Band minimum with Rashba spin–orbit coupling, in a centred rectangular lattice with plane group cm

A spin-½ particle in the infinite plane has H = p² + p₁σy − p₂σx + V, where p₁ and p₂ are the components of −i∇ along ∇x and across it (on the side of ∇y), and

V = 0.8 C₁ − 0.4 C₂
C₁ = cos x cos y
C₂ = sin 2y

The coordinates are the phases bᵢ·r of the conventional cell's reciprocal basis, so ∇² = ∂x² + 0.75∂y², with energies in units of ħ²b₁²/2m. Reciprocal vectors G = (h, j) have integer entries with h + j even, and |G|² = h² + 0.75j². Bound its least energy E₁ over all Bloch vectors.

Bounds are rounded outwards (lower ones down, upper ones up), and squared distances are rounded up. Percentages come from the printed numbers.

Term by term V ≥ −(0.8×1 + 0.4×1) = −1.2, and subdividing the cell proves V ≥ v = −1.04. First bound E₀, the least energy of p² + V, whose eigenfunction is positive and so fully symmetric.

function | t = p² | mean square
f₁ = 1 | 0 | 1
f₂ = cos x cos y | 1.75 | 1/4
f₃ = cos x sin y | 1.75 | 1/4
f₄ = cos 2y | 3 | 1/2
f₅ = sin 2y | 3 | 1/2
f₆ = cos 2x | 4 | 1/2
f₇ = cos 2x cos 2y | 7 | 1/4
f₈ = cos x sin 3y | 7.75 | 1/4

C₁f₁ = f₂
C₂f₁ = f₅
Vf₁ = 0.8 f₂ − 0.4 f₅
C₁f₂ = (1/4) f₁ + (1/4) f₄ + (1/4) f₆ + (1/4) f₇
C₂f₂ = (1/2) f₃ + (1/2) f₈
Vf₂ = 0.2 f₁ − 0.2 f₃ + 0.2 f₄ + 0.2 f₆ + 0.2 f₇ − 0.2 f₈

Orthogonal to f₁ and f₂, p² + V ≥ t + v ≥ 1.75 − 1.04 = 0.71. So E = −0.13 is a lower bound if the Schur complement of p² + V − E on f₁ and f₂ is nonnegative. Each other function lowers that by at most the product of its couplings over t + v − E, which leaves [[a, b], [b, c]], with
a = 0.13 − 0.08/2.09 ≥ 0.0917
c = 0.47 − 0.01/0.84 − 0.02/2.09 − 0.02/3.09 − 0.01/6.09 − 0.01/6.84 ≥ 0.4389
b = 0.2
As a > 0 and ac ≥ b², E₀ ≥ −0.13. From above, f₁ + u f₂ has energy (0.4 u + 0.4375 u²)/(1 + 0.25 u²), and u = −0.44 gives E₀ ≤ −0.087. More functions give −0.1172 ≤ E₀ ≤ −0.1171.

Without V the least energy is min [p² − |p|] = −0.25, so E₁ ≥ −1.290. Multiplying the minimizing spinor plane wave by that eigenfunction gives E₁ ≤ E₀ − 0.25 ≤ −0.367. Completing squares, H = (p₁ + 0.5σy)² + (p₂ − 0.5σx)² − 0.5 + V. A gauge field, even a matrix one, can't bring the kinetic energy below that of the spinor's modulus, so this diamagnetic inequality gives E₁ ≥ E₀ − 0.5 ≥ −0.618. Or give a share s of p² to the spin terms and the rest to V, and add the two parts' least energies. These rows include the best of s = 0.1, 0.2, …, 0.9:

s | spin part ≥ | lattice part ≥ | E₁ ≥
0.4 | −0.625 | −0.192 | −0.817
0.6 | −0.417 | −0.275 | −0.692
0.8 | −0.313 | −0.447 | −0.760

V's symmetries, with the spin turned to match, and time reversal leave 1/4 of the zone, a quadrilateral with corners Γ = (0, 0), (0, 1), (7/8, 0) and (1/8, 1). Keep 82 spinor waves, and use H ≥ p² − |p| − 1.04 on the rest, with |p| ≥ |G| − max |k|, in a Schur complement at energy 0.8, to get a lower matrix. Cut the domain into cells, and let μ be the lower matrix's least eigenvalue at k, which is at most the lowest band there. For any point c, μ − |k − c|² is concave in k, so its least value at the corners bounds the whole cell. With rounded entries, eight triangles give E₁ ≥ −0.471:

corners | μ there | c | squared distance to c | least difference
Γ, (0, 1/2), (1/16, 1/2) | −0.225, −0.410, −0.410 | (0.03, 0.5) | 0.189, 0.001, 0.002 | −0.414
Γ, (7/16, 0), (1/2, 1/2) | −0.225, −0.411, −0.376 | (0.43, 0.21) | 0.218, 0.034, 0.068 | −0.445
Γ, (1/2, 1/2), (1/16, 1/2) | −0.225, −0.376, −0.410 | (0.24, 0.46) | 0.217, 0.069, 0.033 | −0.445
(0, 1/2), (0, 1), (1/16, 1/2) | −0.410, −0.355, −0.410 | (0.03, 0.68) | 0.026, 0.078, 0.026 | −0.436
(1/16, 1/2), (0, 1), (1/8, 1) | −0.410, −0.355, −0.382 | (0.09, 0.71) | 0.034, 0.072, 0.065 | −0.447
(1/16, 1/2), (1/2, 1/2), (1/8, 1) | −0.410, −0.376, −0.382 | (0.24, 0.69) | 0.059, 0.095, 0.086 | −0.471
(7/16, 0), (11/16, 1/4), (1/2, 1/2) | −0.411, −0.412, −0.376 | (0.51, 0.2) | 0.036, 0.034, 0.068 | −0.447
(7/16, 0), (7/8, 0), (11/16, 1/4) | −0.411, −0.382, −0.412 | (0.62, 0.05) | 0.036, 0.067, 0.035 | −0.449

Ritz's value at about (0.572, 0), found by the bisection below, gives E₁ ≤ −0.422300. The slack is the distance to the best upper bound, as a share of E₀ − E₁ ≈ 0.305. Now bisect the worst cell repeatedly, each half keeping its parent's bound if that is better. Here the corner values and distances aren't rounded.

method | E₁ ≥ | slack | time
diamagnetic | −0.618 | 64% | –
sharing, s = 0.6 | −0.692 | 88% | –
two triangles | −0.710 | 94% | 10 ms
eight triangles | −0.469 | 15% | 54 ms
30 triangles | −0.4243 | 0.66% | 0.2 s
120 triangles | −0.422301 | 0.00033% | 0.9 s

So −0.422301 ≤ E₁ ≤ −0.422300. At Γ the band is at least −0.225, so the minimum isn't there. The spin terms gain between 1.22 and 1.23 times what they do without V. At other couplings:

spin–orbit terms times | E₀ − E₁ | without V | a near-best k
0.5 | [0.071, 0.072] | 0.063 | (0.26, 0.0002)
1 | [0.305, 0.306] | 0.250 | (0.57, 0)
1.5 | [0.711, 0.712] | 0.563 | (0.83, 0)